Exactly solvable pieces for the spin-2 Heisenberg model on the anisotropic honeycomb lattice, J = (1/4, 1)

Spins 2 sit on the infinite anisotropic honeycomb lattice. Its 2D cell has two sites (A1, A2), and A2(−1,0) is A2 shifted by (−1,0) cells. Each cell's three bonds form two symmetry classes:
class 1, J₁ = 1/4: A1–A2, A1–A2(−1,0) (making chains)
class 2, J₂ = 1: A1–A2(0,−1) (making dimers)
H = Σ J Sᵢ·Sⱼ counts each bond once, with ħ = 1. Bound the ground-state energy per site, e.

Decimal bounds are rounded outwards (lower ones down, upper ones up). Gaps and percentages come from the printed numbers.

Let cₖ be the mean of ⟨S·S⟩ over class k. The classes have 1 and 1/2 bonds per site, so e = (1/4)c₁ + (1/2)c₂. An operator inequality on a small piece, averaged over its symmetry copies, constrains c₁ and c₂ in any state. Minimizing e under such constraints gives a lower bound. A piece's sites are numbered as listed, and a sum of spins shares its letter with its quantum number.

Single bonds allow −6 ≤ c₁, c₂ ≤ 4, so e ≥ −9/2, with the optimum c = (−6, −6).

Stars.
(a) On the two-arm star {A1, A2, A2(0,−1)}, K = S₂+S₃ and T = S₁+K give S₁·K = (1/2)T(T+1) − (1/2)K(K+1) − 3, with minimum −10 at (K, T) = (4, 2) (next −8 at (3, 1), then −7 at (4, 3)). Its bonds 1–2 (class 1) and 1–3 (class 2) give c₁ + c₂ ≥ −10, which the last optimum's −12 violates.
By c₂ ≥ −6 and (a), e = (1/4)c₂ + (1/4)(c₁ + c₂) ≥ −3/2 − 5/2 = −4, now at c = (−4, −6).

Trial states give upper bounds.
Put A2 down and A1 up in every cell. Then 2 of 2 and 1 of 1 bonds are antiparallel, so c = (−4, −4) and e ≤ −3.
On each antiparallel bond of class 2, with i up and j down, now apply exp(−2iθ SˣᵢSʸⱼ), and write s = sin θ, u = cos θ. These gates commute, and a partner of spin S shortens a site's mean spin by u^(2S). Summing 2S over a site's partners gives m = 4. With g = uᵐ⁻¹, a gated bond's ⟨S·S⟩ is multiplied by gᵢgⱼ + s(gᵢ + gⱼ), and any other's by u^(2S) for each partner that its ends don't share:
  c₁ = −4u⁸
  c₂ = −4u⁶ − 8su³
At s = 0.18, c ≈ (−3.5063, −4.9942) and e ≤ −3.3736.
Or isolate the bond {A1, A2(0,−1)}, repeated in every cell. Rotation-averaged ground states make all other bonds vanish. So e ≤ (−6)/2 = −3.

Each row keeps the pieces above it, except in the last column. Gaps run from the exact fractions above to the −3.3736 of the gated state, relative to its magnitude.
pieces added | inequalities kept for these pieces (the strongest for each left side) | e ≥ | gap | e ≥ from these and single bonds
single bonds | 4 | −4.5000 | 33% | −4.5000
stars | 3 | −4.0000 | 19% | −4.0000
Of the inequalities kept in all rows together, two aren't printed above, as no bound in the table needs them.

So −4.0000 ≤ e ≤ −3.3736. The gated state leaves slack 1.0058 in c₂ ≥ −6 and 1.4995 in (a). Multiplied by 1/4 and 1/4, that is 40% and 60% of the gap of 0.6264. With e ≤ −3.3736, the inequalities above force c₁ ≤ −1.494; c₂ ≤ −3.747.

Varying J₁ alone also uses:
  2c₁ ≥ −10, from equal weights on the two-arm star {A1, A2, A2(−1,0)}
  2c₁ + c₂ ≥ −14, from equal weights on the three-arm star {A1, A2, A2(−1,0), A2(0,−1)}
The bound is then a broken line:
J₁ | optimal c | e ≥
0 to 1 | (−4, −6) | −3 − 4J₁
1 to 2 | (−5, −4) | −2 − 5J₁